A one-dimensional complex A₂B₂ with contact forces

The real line holds two bosons A of mass 2 and charge −1 and two bosons B of mass 3 and charge 1. H = Σpᵢ²/2mᵢ + Σgᵢⱼδ(xᵢ − xⱼ) over six pairs (ħ = 1), with the charges' products g(AA) = 1, g(AB) = −1 and g(BB) = 1. Is A₂B₂ stable, and where is the bottom E of its spectrum?

Decimal bounds, including those on the margin of stability, are rounded outwards (lower ones down, upper ones up). Percentages come from the printed bounds.

A pair of reduced mass μ has the cusp exp(−κ|x|), with κ = −μg: κ(AA) = −1 × 1 = −1, κ(AB) = 1 × 6/5 = 6/5 and κ(BB) = −1 × 3/2 = −3/2. So AB is bound at −½ × 6/5 × 1 = −3/5.

Hall–Post: the internal kinetic energy is the sum of the pairs' relative ones with weights (mᵢ + mⱼ)/10, and each weight divides that pair's energy. Dropping the AA and BB repulsion leaves E ≥ −4 × (3/5)/(1/2) = −24/5 = −4.8000.

Barta: E is at least the least Hψ/ψ of any positive ψ. The product ψ of the six cusps cancels every δ, and decays in each gap at the rate a = Σκ of the pairs spanning it. With vᵢ = −∂ᵢ ln ψ/mᵢ, the four orderings up to reflection have
ordering | a | v | Hψ/ψ = −Σ½mv²
AABB | 7/5, 24/5, 9/10 | −7/10, −17/10, 13/10, 3/10 | −49/100 − 289/100 − 507/200 − 27/200 = −121/20
ABAB | 7/5, −1/10, 9/10 | −7/10, 1/2, −1/2, 3/10 | −49/100 − 3/8 − 1/4 − 27/200 = −5/4
ABBA | 7/5, −1/10, 7/5 | −7/10, 1/2, −1/2, 7/10 | −49/100 − 3/8 − 3/8 − 49/100 = −173/100
BAAB | 9/10, −1/10, 9/10 | −3/10, 1/2, −1/2, 3/10 | −27/200 − 1/4 − 1/4 − 27/200 = −77/100
The least value, in AABB, proves E ≥ −121/20 = −6.0500. The rate between AB and AB is −1/10, so ψ is not normalizable and is no trial state.

The v need not be a gradient. Squaring ∂ᵢ + mᵢvᵢ proves E ≥ −max Σ½mv² whenever the separation speeds of two neighbours, before and after their exchange, add up to at least −2g: −2 for AA, 2 for AB and −2 for BB. The optimum rounds to this, with v reversed and negated in mirror images.
ordering | v | Σ½mv²
AABB | −0.05, −1.05, 0.74, 0 | 1.9264
ABAB | −0.98, −0.17, 0.04, 0.78 | 1.91795
ABBA | −0.76, 0.5, −0.5, 0.76 | 1.9052
BAAB | −0.69, 0.5, −0.5, 0.69 | 1.9283
In AABB, for instance, AA has 2 × (−1) = −2, AB has 1.79 + 0.21 = 2 with ABAB and BB has 2 × (−0.74) = −1.48. Hence E ≥ −1.9283.

For an upper bound, let the rate in a gap depend freely on the two groups that it separates: a = 1.6 for A–AB₂, 1.6 for B–A₂B, 4 for A₂–B₂ and 0.98 for AB–AB.
ordering | probability, rounded to sum to 1 | v | Σ½mv² | contacts Σga
AABB | 0.1091 | −0.8, −1.2, 0.8, 8/15 | 3.467 | 1.6 − 4 + 1.6 = −0.8
ABAB | 0.4455 | −0.8, 31/150, −0.31, 8/15 | 1.227 | −1.6 − 0.98 − 1.6 = −4.18
ABBA | 0.2227 | −0.8, 31/150, −31/150, 0.8 | 1.408 | −1.6 + 0.98 − 1.6 = −2.22
BAAB | 0.2227 | −8/15, 0.31, −0.31, 8/15 | 1.046 | −1.6 + 0.98 − 1.6 = −2.22
The unrounded entries give E ≤ −1.4668, and sums of 3, 8 and 24 such functions, with identical particles told apart and then symmetrized, give −1.5009, −1.5401 and −1.5549 (1.5 s).

Against E ≤ −1.5549, relative gaps are 209% for Hall–Post, 289% for Barta and 23% for the unrounded v, whose bound is −1.9193 (10 ms). Dropping the AA repulsion lowers that to −2.440. Dropping the BB repulsion lowers that to −2.336. Uncertified, the optimum's multipliers (and the trial state) give probability 0.298 (0.453) to ABAB, 0.229 (0.205) to ABBA and 0.141 (0.182) to BAAB, the trial state's three likeliest orderings, while ⟨δ⟩ is 0.18 (0.39) for AA, 1.01 (0.97) for AB and 0.01 (0.36) for BB.

The same bound on the fragments gives thresholds of −6/5 for AB + AB, at least −1.1459 for A + AB₂, at least −1.0020 for B + A₂B and 0 for A₂ + B₂. So A₂B₂ is stable, by at least 0.3549 and at most 0.7193, against AB + AB.